Seven quantum particles joined as a network of 10 bonds: bounds from springs

Seven distinguishable particles of mass 1 move in the three-dimensional continuum at zero total momentum. They are bonded along 12, 16, 23, 26, 34, 35, 37, 45, 56, 67, and H = Σpᵢ²/2mᵢ + Σ_bonds v(r), with ħ = 1. Bound the ground-state energy E for v = −1/√r and v = r.

Bounds are rounded outwards (lower ones down, upper ones up), and the constants in their formulas in the safe direction. Percentages come from the printed numbers.

If the kinetic energy is at least Σap², with each p conjugate to its bond, then E is at least the sum of the lowest levels e(a) of ap² + v. The naive split divides each particle's 1/2m equally among its bonds. Any springs kr²/2 on the bonds give a split that wastes nothing: if their ground state has ⟨r²⟩ = (3/2)D on a bond, then a = kD²/2 and p = Σₗ⟨rₗ·r⟩pₗ/⟨r²⟩ (optimized Hall–Post). In the tables D, a and e are rounded down in turn, and sums count each bond of a row. For k = 1 the normal modes' z = ω² solve (z³ − 9z² + 24z − 17)(z³ − 11z² + 36z − 35) = 0, and are 1.12, 1.80, 3.29, 3.35, 4.53, 5.91, so Σω = ΣD ≈ 10.60.
bonds | naive a | D | a
12, 45 | 1/4 + 1/6 = 5/12 | 1.101045 | 0.606150
16, 34 | 1/4 + 1/8 = 3/8 | 1.077430 | 0.580427
23, 56 | 1/6 + 1/8 = 7/24 | 1.046150 | 0.547214
26, 35 | 1/6 + 1/8 = 7/24 | 0.979367 | 0.479579
37, 67 | 1/8 + 1/4 = 3/8 | 1.097765 | 0.602543

For v = −1/√r, scaling gives e(a) ≥ −0.438042/a^(1/3). The best springs obey k ∝ 1/D^(5/4), solved by iteration (0.06 s) and rounded.
bond | naive e | e at k = 1 | tuned k | D | a | e
12 (×2) | −0.5865 | −0.51760 | 0.82 | 1.19475 | 0.58524 | −0.52369
16 (×2) | −0.6075 | −0.52513 | 0.84 | 1.16600 | 0.57101 | −0.52801
23 (×2) | −0.6606 | −0.53555 | 0.91 | 1.09924 | 0.54978 | −0.53472
26 (×2) | −0.6606 | −0.55963 | 1 | 1.01683 | 0.51697 | −0.54580
37 (×2) | −0.6075 | −0.51863 | 0.81 | 1.20422 | 0.58730 | −0.52308
Summing over bonds gives E ≥ −6.2454 (naive), −5.31308 (k = 1) and −5.31060 (tuned k). Parabolas α + 0.0385 kr²/2 that touch v lie above it, so envelope theory gives Σα + (3/2)Σω ≤ −7.2859 + 14.8552 × √0.0385, and E ≤ −4.3710. A Gaussian with variances sD has ⟨H⟩ ≤ 3.7138/s − 8.3353/s^(1/4), so E ≤ −5.1562 at s = 2.16. Write it as exp(−ρ²/4s). Any function of this hyperradius ρ sees at most −0.82529∇² − 16.864/√ρ in 18 dimensions, the operator that reproduces those terms, so E ≤ −5.1840.
Thus −5.31060 ≤ E ≤ −5.1840. Relative to the best upper bound, the three splits fall short by 20%, 2.5% and 2.4%, and the envelope misses by 16%. Tuning the springs closes 2% of the gap left at k = 1.

For v = r, scaling gives e(a) ≥ 2.3381 a^(1/3). The best springs obey k ∝ 1/√D, solved by iteration (0.06 s) and rounded.
bond | naive e | e at k = 1 | tuned k | D | a | e
12 (×2) | 1.746 | 1.97874 | 0.94 | 1.129191 | 0.599283 | 1.97124
16 (×2) | 1.686 | 1.95034 | 0.95 | 1.103238 | 0.578138 | 1.94778
23 (×2) | 1.550 | 1.91241 | 0.97 | 1.062643 | 0.547666 | 1.91294
26 (×2) | 1.550 | 1.83013 | 1 | 0.991057 | 0.491096 | 1.84466
37 (×2) | 1.686 | 1.97481 | 0.94 | 1.128214 | 0.598247 | 1.97010
Summing over bonds gives E ≥ 16.436 (naive), 19.29286 (k = 1) and 19.29344 (tuned k). Parabolas α + 0.765 kr²/2 that touch v lie above it, so envelope theory gives Σα + (3/2)Σω ≤ 6.813 + 15.576 × √0.765, and E ≤ 20.437. A Gaussian with variances sD has ⟨H⟩ ≤ 3.8939/s + 16.601 √s, so E ≤ 19.349 at s = 0.604. Functions of its hyperradius see at most −0.86532∇² + 3.9676 ρ in 18 dimensions, so E ≤ 19.337.
Thus 19.29344 ≤ E ≤ 19.337. Relative to the best upper bound, the three splits fall short by 15%, 0.23% and 0.23%, and the envelope misses by 5.7%. Tuning the springs closes 1% of the gap left at k = 1.